25 free fermions in a dodecomino

· · A · ·
· B C D E
F G H · ·
I J · · ·
K L · · ·

A to L are unit squares. Spinless fermions fill the lowest 25 levels λₙ of the continuum −∇² in their union, which has hard walls. Bound each level and the total energy. Which level is sin πx sin πy?

Bounds are rounded outwards (lower ones down, upper ones up). Gaps and percentages come from the printed bounds.

With area 12, the Li–Yau bound on the sum is 2π×25²/12 ≥ 327.2. Cutting the region into rectangles, and freeing each side that isn't entirely wall, lowers every level. A rectangle's levels are π² times the sum of (half-waves/length)² along x and y:

piece | size | hard on | levels/π²
A | 1×1 | left, right, top | 1 + (1/2)² = 5/4; too high: 1 + (3/2)² = 13/4
BC | 2×1 | left | (1/4)² + 0 = 1/16; (3/4)² + 0 = 9/16; (1/4)² + 1 = 17/16; (3/4)² + 1 = 25/16; (5/4)² + 0 = 25/16; (5/4)² + 1 = 41/16; too high: (7/4)² + 0 = 49/16
DE | 2×1 | right, bottom, top | (1/4)² + 1 = 17/16; (3/4)² + 1 = 25/16; (5/4)² + 1 = 41/16; too high: (1/4)² + 2² = 65/16
FGH | 3×1 | left, right | (1/3)² + 0 = 1/9; (2/3)² + 0 = 4/9; 1 + 0 = 1; (1/3)² + 1 = 10/9; (2/3)² + 1 = 13/9; (4/3)² + 0 = 16/9; 1 + 1 = 2; (4/3)² + 1 = 25/9; (5/3)² + 0 = 25/9; too high: (5/3)² + 1 = 34/9
IJKL | 2×2 | left, right, bottom | (1/2)² + (1/4)² = 5/16; (1/2)² + (3/4)² = 13/16; 1 + (1/4)² = 17/16; 1 + (3/4)² = 25/16; (1/2)² + (5/4)² = 29/16; (3/2)² + (1/4)² = 37/16; 1 + (5/4)² = 41/16; too high: (3/2)² + (3/4)² = 45/16

Hard partitions raise every level:

piece | size | levels/π²
ACH | 1×3 | 1 + (1/3)² = 10/9; 1 + (2/3)² = 13/9; 1 + 1 = 2; 1 + (4/3)² = 25/9; 1 + (5/3)² = 34/9; 2² + (1/3)² = 37/9; too high: 2² + (2/3)² = 40/9
B | 1×1 | 1 + 1 = 2; too high: 1 + 2² = 5
DE | 2×1 | (1/2)² + 1 = 5/4; 1 + 1 = 2; (3/2)² + 1 = 13/4; too high: (1/2)² + 2² = 17/4
FGIJKL | 2×3 | (1/2)² + (1/3)² = 13/36; (1/2)² + (2/3)² = 25/36; 1 + (1/3)² = 10/9; (1/2)² + 1 = 5/4; 1 + (2/3)² = 13/9; 1 + 1 = 2; (1/2)² + (4/3)² = 73/36; (3/2)² + (1/3)² = 85/36; (3/2)² + (2/3)² = 97/36; 1 + (4/3)² = 25/9; (1/2)² + (5/3)² = 109/36; (3/2)² + 1 = 13/4; 1 + (5/3)² = 34/9; (3/2)² + (4/3)² = 145/36; 2² + (1/3)² = 37/9; too high: (1/2)² + 2² = 17/4

Crouzeix–Raviart levels μₙ on triangles of diameter at most h give 1/λₙ ≤ 1/μₙ + (0.1893h)² (Liu). This proves λ₂₈ ≥ 39, which lets the Lehmann–Goerisch method turn 27 piecewise polynomial Ritz functions into lower bounds. Level by level, there are four lower bounds and two upper ones:

n | ≥ cut | ≥ enclosing 5×5 box | ≥ Liu | ≥ Lehmann | ≤ Ritz | ≤ partitioned
1 | 0.61 | 0.78 | 3.11 | 3.1349 | 3.1350 | 3.57
2 | 1.09 | 1.97 | 4.29 | 4.3240 | 4.3241 | 6.86
3 | 3.08 | 1.97 | 6.52 | 6.5621 | 6.5622 | 10.97
4 | 4.38 | 3.15 | 8.74 | 8.8156 | 8.8157 | 10.97
5 | 5.55 | 3.94 | 10.78 | 10.8521 | 10.8522 | 12.34
6 | 8.01 | 3.94 | 11.60 | 11.6956 | 11.6958 | 12.34
7 | 9.86 | 5.13 | 11.67 | 11.7468 | 11.7469 | 14.26
8 | 10.48 | 5.13 | 12.70 | 12.7814 | 12.7815 | 14.26
9 | 10.48 | 6.71 | 13.72 | 13.8132 | 13.8133 | 19.74
10 | 10.48 | 6.71 | 15.67 | 15.7994 | 15.7995 | 19.74
11 | 10.96 | 7.10 | 16.98 | 17.1116 | 17.1117 | 19.74
12 | 12.33 | 7.89 | 19.27 | 19.4664 | 19.4666 | 19.74
13 | 14.25 | 7.89 | 19.60 | 19.7392 | 19.7393 | 20.02
14 | 15.42 | 9.86 | 21.40 | 21.6588 | 21.6590 | 23.31
15 | 15.42 | 9.86 | 22.53 | 22.7740 | 22.7742 | 26.60
16 | 15.42 | 10.26 | 22.82 | 23.0722 | 23.0724 | 27.42
17 | 15.42 | 10.26 | 23.97 | 24.2337 | 24.2339 | 27.42
18 | 17.54 | 11.44 | 25.74 | 26.0580 | 26.0583 | 29.89
19 | 17.88 | 11.44 | 27.53 | 27.8752 | 27.8756 | 32.08
20 | 19.73 | 12.63 | 28.12 | 28.4568 | 28.4573 | 32.08
21 | 22.82 | 13.42 | 30.23 | 30.6306 | 30.6313 | 37.29
22 | 25.29 | 13.42 | 30.94 | 31.3516 | 31.3526 | 37.29
23 | 25.29 | 14.60 | 33.09 | 33.5589 | 33.5608 | 39.76
24 | 25.29 | 14.60 | 34.59 | 35.0994 | 35.1017 | 40.58
25 | 27.41 | 15.79 | 35.92 | 36.5491 | 36.5555 | 40.58

Below, bracketing sums the cut and partitioned columns, and the finer Liu row and the last row sum theirs. The other rows are separate runs. Rows with a polynomial degree use Lehmann–Goerisch and Ritz, on meshes that are plain or graded towards the re-entrant corners. Liu's totals are compared with the last upper bound.

method | size | total ≥ | total ≤ | gap/upper | time
bracketing | 5 and 4 pieces | 344 | 579 | 41% | –
Liu, h = 0.35 | 536 edges | 426.1 | – | 14% | 60 ms
Liu, h = 0.088 | 9056 edges | 491.5 | – | 1.1% | 1.3 s
degree 2 | 153 functions | no bound, as Ritz value 27 is 41.91 | 527.2 | – | 10 ms
degree 3 | 373 functions | no bound, as Ritz value 27 is 39.04 | 499.4 | – | 20 ms
degree 3, graded | 883 functions | 461 | 499 | 7.6% | 80 ms
degree 5, graded | 4001 functions | 497.160 | 497.177 | 0.0034% | 0.3 s

The function sin πx sin πy vanishes on every grid line, so 2π² = 19.739… is an exact level. Only the enclosure of λ₁₃ contains it, so it is that level, and simple. It has 12 nodal domains, where Courant's theorem allows 13.